Bottom of the lowest band, from local energies, in a hexagonal lattice with plane group p3

A particle in the infinite continuum has H = −∇² + V, where

V = 0.4 C₁ + 0.5 C₂
C₁ = sin(2x − y) − sin(x − 2y) − sin(x + y)
C₂ = sin 2x − sin 2y − sin(2x − 2y)

The coordinates are the phases bᵢ·r of the cell's reciprocal basis, so ∇² = ∂x² + ∂x∂y + ∂y², with energies in units of ħ²b₁²/2m. Reciprocal vectors G = (h, j) have integer entries, and |G|² = h² + hj + j². Bound the least energy E₀, which is measured from V's mean.

Bounds and percentage ranges are rounded outwards (lower limits down, upper ones up). Percentages come from the printed numbers.

Term by term V ≥ −(0.4×3 + 0.5×3) = −2.7, and subdividing the cell proves V ≥ v = −1.64. To improve on E₀ ≥ −1.64, write H = (∇ + ∇S)†·(∇ + ∇S) + ε, with S real and periodic. Here ε = V + ∇²S − |∇S|² is the local energy of exp(−S). The first term is nonnegative and annihilates exp(−S), so min ε ≤ E₀ ≤ max ε (Barta).

Build S from C₁ and C₂. Each symmetrized wave C below has −∇²C = tC, so its coefficient in ∇Cᵢ·∇Cⱼ is that in CᵢCⱼ times (tᵢ + tⱼ − t)/2.

wave | t | size at most
C₁ | 3 | 3
C₂ | 4 | 3
C₃ = cos(2x − y) + cos(x − 2y) + cos(x + y) | 3 | 3
C₄ = cos 2x + cos 2y + cos(2x − 2y) | 4 | 3
C₅ = cos(3x − y) + cos(2x − 3y) + cos(x + 2y) | 7 | 3
C₆ = cos(3x − 2y) + cos(2x + y) + cos(x − 3y) | 7 | 3
C₇ = cos 3x + cos 3y + cos(3x − 3y) | 9 | 3
C₈ = cos(4x − 2y) + cos(2x − 4y) + cos(2x + 2y) | 12 | 3
C₉ = cos(4x − y) + cos(3x − 4y) + cos(x + 3y) | 13 | 3
C₁₀ = cos(4x − 3y) + cos(3x + y) + cos(x − 4y) | 13 | 3
C₁₁ = cos 4x + cos 4y + cos(4x − 4y) | 16 | 3

C₁² = 3/2 − C₃ + C₇ − (1/2) C₈, so |∇C₁|² = 9/2 − (3/2) C₃ − (3/2) C₇ + (3/2) C₈
C₁C₂ = −(1/2) C₅ + (1/2) C₆ − (1/2) C₉ + (1/2) C₁₀, so ∇C₁·∇C₂ = (3/2) C₉ − (3/2) C₁₀
C₂² = 3/2 − C₄ + C₈ − (1/2) C₁₁, so |∇C₂|² = 6 − 2 C₄ − 2 C₈ + 2 C₁₁

For S = s₁C₁ + s₂C₂, ε has mean −4.5 s₁² − 6 s₂², and its terms include C₁ times 0.4 − 3 s₁ and C₂ times 0.5 − 4 s₂.

The coefficients 2/15 and 0.125 would make ∇²S cancel V. Tuned for a term-by-term estimate, S = 0.13 C₁ + 0.12 C₂ gives
ε = −0.16245 + 0.01 C₁ + 0.02 C₂ + 0.02535 C₃ + 0.0288 C₄ + 0.02535 C₇ + 0.00345 C₈ − 0.0468 C₉ + 0.0468 C₁₀ − 0.0288 C₁₁.
The waves add up to at most 0.7061 in size, so E₀ ≥ −0.869.

Tuned for the true minimum, S = 0.11 C₁ + 0.11 C₂ gives
ε = −0.12705 + 0.07 C₁ + 0.06 C₂ + 0.01815 C₃ + 0.0242 C₄ + 0.01815 C₇ + 0.00605 C₈ − 0.0363 C₉ + 0.0363 C₁₀ − 0.0242 C₁₁.
At (0, π/2), ε ≈ −0.370, and subdivision proves −0.396 ≤ ε ≤ 0.24 everywhere.

Since min ε is concave in S, it can be maximized numerically, and then proved by subdivision. The listed waves join S in order of their terms' sizes in the last ε above. The shortfall is measured from the upper end of −0.1711 ≤ E₀ ≤ −0.1710, which Ritz's method and a Schur complement give in 445 fully symmetric functions (the ground state is positive, so it has that symmetry).

waves in S | rounded coefficients of C₁, C₂ | E₀ ≥ | relative shortfall | time
C₁ and C₂ | 0.11, 0.11 | −0.372 | 118% | 45 ms
+ C₉, C₁₀ | 0.13, 0.12 | −0.301 | 76% | 34 ms
+ C₃, C₄, C₁₁ | 0.13, 0.12 | −0.228 | 33% | 59 ms
+ C₅, C₆, C₇, C₈ | 0.13, 0.12 | −0.204 | 19% | 92 ms
+ 11 more from the previous row's ε | 0.13, 0.12 | −0.189 | 11% | 0.2 s
+ 22 more from the previous row's ε | 0.13, 0.12 | −0.183 | 7.0% | 0.6 s

Add one wave to C₁ and C₂ and optimize again, for six of the nine others. C₃ with a rounded coefficient of 0.0038 gives E₀ ≥ −0.361 (removing 5.5% of the shortfall), C₄ with 0.0089 gives −0.336 (18%), C₉ with −0.0012 gives −0.344 (14%), C₁₀ with 0.0036 gives −0.351 (10%) and C₁₁ with −0.0016 gives −0.358 (7.0%). C₇ removes little or nothing.

Second-order perturbation theory gives −0.4²×(3/2)/3 − 0.5²×(3/2)/4 ≈ −0.17375, which is provably too low, by 1.5% to 1.7% of |E₀|.